Lowest level of a polyomino of 14 squares with repulsive walls

· · A · ·
B C D · ·
E F G H I
J K L M N

In the union of these 14 unit squares, a particle has the energy ∫|∇ψ|² + ∮αψ², so that ∂ψ/∂n + αψ = 0 on the boundary. Here α = 2 on every wall. Bound the lowest eigenvalue λ, in the continuum. Also bound s = ∫ψ² over the walls with α = 2, for the normalized ground state.

Bounds are rounded outwards (lower ones down, upper ones up). Gaps and the bounds on s come from the printed numbers.

A constant ψ gives λ ≤ (2×18)/14 = 18/7. Along a straight run of squares, the energy per unit probability is at least the lowest level of an interval with the same length and end coefficients.

direction | runs | length | α at the ends | level ≥
along x | A | 1 | 2, 2 | 2.9606
along x | BCD | 3 | 2, 2 | 0.6319
along x | EFGHI, JKLMN | 5 | 2, 2 | 0.2761
along y | ADGL | 4 | 2, 2 | 0.3997
along y | BEJ, CFK | 3 | 2, 2 | 0.6319
along y | HM, IN | 2 | 2, 2 | 1.1596

No square's two runs are cheaper than G's, so slicing gives λ ≥ 0.6758.

From above, try a piecewise bilinear ψ with these corner values:

 ·  ·  0  1  ·  ·
 2  5  5  3  ·  ·
 5 13 14  7  3  1
 5 13 15 12  7  2
 2  5  6  5  3  1

Summed over A to N, ∫|∇ψ|² = (84 + 388 + 436 + 400 + 384 + 16 + 220 + 244 + 120 + 388 + 448 + 412 + 264 + 120)/6 = 654 and ∫ψ² = (222 + 1594 + 3298 + 2086 + 3108 + 6814 + 5290 + 2014 + 438 + 1594 + 3646 + 3454 + 1770 + 438)/36 = 1987/2. The integral of ψ² is 258 where α = 2. So λ ≤ 2340/1987 ≤ 1.178.

Hersch's method gives each shared edge its own number p, and adds p∫ψ² over that edge to the energy on one side and −p∫ψ² on the other, which changes nothing in total. Each square then separates into intervals with these Robin coefficients at their ends (α at walls), and λ is at least the lowest square's level. The table gives each interval's two coefficients and its ground state, with rounded constants and coordinates measured within the square, and adds up the exact levels, each rounded down.

square | x ends: ground state | y ends: ground state | level ≥
A | (2, 2): cos(1.72x − 0.86) | (−1.402, 2): sinh(1.37(1−y) + 0.84) | 2.9606 − 1.8724 = 1.0882
B | (2, −0.427): sin(0.683x + 0.33) | (−0.341, 2): sin(0.787(1−y) + 0.37) | 0.4664 + 0.6194 = 1.0858
C | (0.427, 0.09): cos(0.687x − 0.56) | (−0.344, 2): sin(0.784(1−y) + 0.37) | 0.4715 + 0.6142 = 1.0857
D | (−0.09, 2): sin(1.01(1−x) + 0.47) | (−0.552, 1.402): sin(0.243(1−y) + 0.17) | 1.0267 + 0.0592 = 1.0859
E | (2, −0.434): sin(0.674x + 0.32) | (0.327, 0.341): cos(0.795y − 0.39) | 0.4536 + 0.6323 = 1.0859
F | (0.434, 0.085): cos(0.687x − 0.56) | (0.304, 0.344): cos(0.784y − 0.37) | 0.4716 + 0.6141 = 1.0857
G | (−0.085, 0.572): cos(0.613x + 0.14) | (0.227, 0.552): cos(0.843y − 0.26) | 0.3757 + 0.7104 = 1.0861
H | (−0.572, 0.706): sinh(0.508(1−x) + 0.91) | (0.133, 2): sin(1.16(1−y) + 0.53) | −0.2585 + 1.3446 = 1.0861
I | (−0.706, 2): sinh(0.287(1−x) + 0.14) | (0.007, 2): sin(1.08(1−y) + 0.50) | −0.0826 + 1.1697 = 1.0871
J | (2, −0.44): sin(0.665x + 0.32) | (2, −0.327): sin(0.802y + 0.38) | 0.4427 + 0.6436 = 1.0863
K | (0.44, 0.018): cos(0.635x − 0.61) | (2, −0.304): sin(0.826y + 0.39) | 0.4027 + 0.6830 = 1.0857
L | (−0.018, 0.328): cos(0.525x + 0.034) | (2, −0.227): sin(0.901y + 0.42) | 0.2751 + 0.8113 = 1.0864
M | (−0.328, 0.697): sin(0.353(1−x) + 0.47) | (2, −0.133): sin(0.980y + 0.46) | 0.1248 + 0.9608 = 1.0856
N | (−0.697, 2): sinh(0.252(1−x) + 0.13) | (2, −0.007): sin(1.07y + 0.49) | −0.0636 + 1.1495 = 1.0859

Hence λ ≥ 1.0856, set by M. Subdividing tightens this. Each row below uses the optimal p on its grid for the lower bound, and Rayleigh–Ritz with piecewise biquadratic functions for the upper one. Graded parts grow as 1:3:5:… from both ends.

parts per side | numbers p | functions | lower | upper | gap/upper | time
1 | 19 | 75 | 1.0860 | 1.0954 | 0.86% | 10 ms
2 equal | 94 | 261 | 1.0908 | 1.0942 | 0.31% | 20 ms
4 graded | 412 | 969 | 1.09295 | 1.09394 | 0.090% | 50 ms
8 graded | 1720 | 3729 | 1.09363 | 1.09390 | 0.025% | 0.2 s
16 graded | 7024 | 14625 | 1.093823 | 1.093890 | 0.0061% | 0.7 s

If α = 2 is changed to β, the old ground state shows that the new level is at most 1.093890 + (β − 2)s.

β | lower | upper | hence
1 | 0.76715 | 0.76721 | s ≤ 0.327
1.8 | 1.0444 | 1.0446 | s ≤ 0.248
2.2 | 1.1376 | 1.1378 | s ≥ 0.218
3 | 1.2735 | 1.2738 | s ≥ 0.179

The best biquadratic trial state has s = 0.232, with 38.4% along the bottom of JKLMN, 18.1% along the left of BEJ, 15.2% along the top of BC, 12.0% along the top of HI and 16.3% along the other four.